A ring of 22 squares around 1/10 of a flux quantum

· A B C D E F
G H I J ○ K L
M N O P Q R ·
S T U V · · ·

A flux f = 1/10 threads the hole ○, and the lettered unit squares are field-free, with Neumann walls. Bound the lowest eigenvalue λ₁ of the continuum magnetic Laplacian.

Bounds, including those on the difference between two levels, are rounded outwards (lower ones down, upper ones up). Gaps and that difference come from the printed bounds.

For an upper bound, let ψ have constant modulus, and let its phase change only across the strips from the hole to the outside: D and Q of length 1; KL of length 2; GHIJ of length 4. They add like resistors, to Σ1/length = 11/4, so λ₁ ≤ (π/5)²/(22×11/4) ≤ 0.00653.

From below, split ψ into its means on the squares and a remainder, which costs at least π². That gives 1/λ₁ ≤ 1/a + 1/π², where a is the lowest level of the squares' graph Laplacian, with the phase π/5 on PQ. Less 0.00255, that matrix has these Gaussian pivots:

square | neighbours | diagonal | pivot
A | B H | 1.99745 | 1.997
B | A C I | 2.99745 | 2.497
C | B D J | 2.99745 | 2.597
D | C E | 1.99745 | 1.612
E | D F K | 2.99745 | 2.377
F | E L | 1.99745 | 1.577
G | H M | 1.99745 | 1.997
H | A G I N | 3.99745 | 2.875
I | B H J O | 3.99745 | 2.980
J | C I P | 2.99745 | 1.964
K | E L R | 2.99745 | 2.451
L | F K | 1.99745 | 0.698
M | G N S | 2.99745 | 2.387
N | H M O T | 3.99745 | 2.939
O | I N P U | 3.99745 | 3.037
P | J O Q V | 3.99745 | 2.925
Q | P R | 1.99745 | 1.656
R | K Q | 1.99745 | 0.545
S | M T | 1.99745 | 1.451
T | N S U | 2.99745 | 1.514
U | O T V | 2.99745 | 1.422
V | P U | 1.99745 | 0.00014

All 22 are positive, so a > 0.00255 and λ₁ ≥ 0.00254. On Crouzeix–Raviart triangles of diameter h:

h | edges | Liu's bound | linear Ritz | gap/Ritz | time
1 | 145 | 0.00284 | 0.00376 | 24% | 10 ms
1/2 | 554 | 0.00307 | 0.00345 | 11% | 30 ms
1/4 | 2164 | 0.00317 | 0.00333 | 4.8% | 50 ms
1/8 | 8552 | 0.003219 | 0.003278 | 1.8% | 0.3 s

Given Liu's bound on a higher level, Lehmann–Goerisch with quartic elements encloses two.

f | graph bound | given | λ₁ | λ₂ | strips' bound
1/10 | 0.00254 | λ₃ ≥ 0.649 | 0.003247 to 0.003249 | 0.1850 to 0.1851 | 2π²/3025 ≤ 0.00653
1/5 | 0.00982 | λ₃ ≥ 0.627 | 0.01243 to 0.01244 | 0.1759 to 0.1760 | 8π²/3025 ≤ 0.0262
3/10 | 0.0203 | λ₃ ≥ 0.607 | 0.02568 to 0.02569 | 0.1626 to 0.1627 | 18π²/3025 ≤ 0.0588
2/5 | 0.0311 | λ₃ ≥ 0.594 | 0.03890 to 0.03891 | 0.1492 to 0.1493 | 32π²/3025 ≤ 0.105
9/20 | 0.0347 | λ₃ ≥ 0.591 | 0.04333 to 0.04334 | 0.1448 to 0.1449 | 81π²/6050 ≤ 0.133
1/2 | 0.0361 | λ₃ ≥ 0.589 | 0.04495 to 0.04497 | 0.1431 to 0.1432 | 2π²/121 ≤ 0.164

At f = 1/2 they avoid crossing by 0.0981 to 0.0983, and the lower quartic state has these probabilities, in percent and uncertified:

   ·  6.6  5.5  3.7  1.4  0.2 <0.1
 7.8  7.1  5.9  4.5    ○  0.1 <0.1
 8.0  7.4  6.3  4.7  2.2  0.6    ·
 8.2  7.6  6.6  5.6    ·    ·    ·